The low levels of LiH₂⁴⁺ as a bent triatomic

Nuclei 1–3, of charges 3, 1, 1, are fixed in the xy plane with R₁₂ = 1.2, R₂₃ = 1.2 and an angle of 90° at 2, which the x axis bisects. An electron in ℝ³, at distances r₁, r₂, r₃ from them, has H = −½Δ − 3/r₁ − 1/r₂ − 1/r₃ in atomic units. Which levels lie below −1.805, and in what order?

Bounds are rounded outwards (lower ones down, upper ones up). Gaps come from the printed bounds, as does the estimate's percentage error, which is rounded down.

The point group is Cs, and no two sites are equivalent. Its 2 symmetry sectors are named here by a function that belongs to each, about the centroid, (s) being the invariant one. The second level of (s) is called 2(s). One s orbital on each of the 3 sites spans 3×(s), and the 9 p orbitals span 6×(s) and 3×(z).

Charge 3 alone has shells at −9/2, −9/8 and −1/2, and the others add −1.42 at its site. First-order perturbation theory within each shell is uncertified, and its states needn't resemble the true ones. Matched to each sector's levels by rank, it puts 1(s) near −5.920, 2(s) near −2.727, 3(s) near −2.213, 1(z) near −2.157 and 4(s) near −1.912.

By Birman–Schwinger, the levels below −(1.9)²/2 are as many as the eigenvalues above 1.9 of Σ ZᵢPᵢₙ/n, where Zᵢ is site i's charge and Pᵢₙ projects on its shell n of Sturmians (hydrogen orbitals with exponent 1.9) in the inner product of −½Δ + 1.805. Past shell N, replacing 1/n by 0 can only lower that count, and by 1/(N+1) only raise it. The larger count is finite once 5/(N+1) < 1.9, from N = 2 on. Interval arithmetic gives these numbers of levels in each sector, and of states in all:
N | (s) | (z) | states | time
2 | 2–6 | 0–1 | 2–7 | 20 ms
3 | 3–5 | 1 | 4–6 | 30 ms
4 | 4 | 1 | 5 | 30 ms
So exactly 5 states, not counting spin, lie below −1.805.

Moving the exponent from 1.9 until a count changes encloses each level E.
level | N=4 (0.2 s) | N=8 (0.5 s) | N=12 (3.5 s) | functions | last gap/(−E)
1(s) | [−6.16, −5.62] | [−6.00, −5.88] | [−5.969, −5.926] | 1092 | 0.7%
2(s) | [−3.26, −3.07] | [−3.202, −3.169] | [−3.194, −3.182] | 1092 | 0.4%
3(s) | [−2.480, −2.389] | [−2.4577, −2.4491] | [−2.4558, −2.4532] | 1092 | 0.1%
4(s) | [−2.07, −1.87] | [−1.997, −1.960] | [−1.987, −1.973] | 1092 | 0.7%
1(z) | [−2.302, −2.227] | [−2.2852, −2.2788] | [−2.2840, −2.2824] | 858 | 0.07%
Of 4 pairs of levels in different sectors, these columns order 4, 4 and 4. N = 12 proves 1(s) < 2(s) < 3(s) < 1(z) < 4(s).

The first excitation, to 2(s), costs between 2.73 and 2.79. Among the pairs of levels in different sectors that the first-order estimate orders, these bounds confirm 4 and reverse none. The estimate −2.727 for 2(s) is at least 14% too high.

With all lengths times 2, N = 12 gives 1(s) in [−5.27, −5.13], 2(s) in [−2.287, −2.272], 3(s) in [−1.8714, −1.8638], 1(z) in [−1.8071, −1.7987] and 4(s) in [−1.674, −1.643]. So these levels have the same order at both sizes.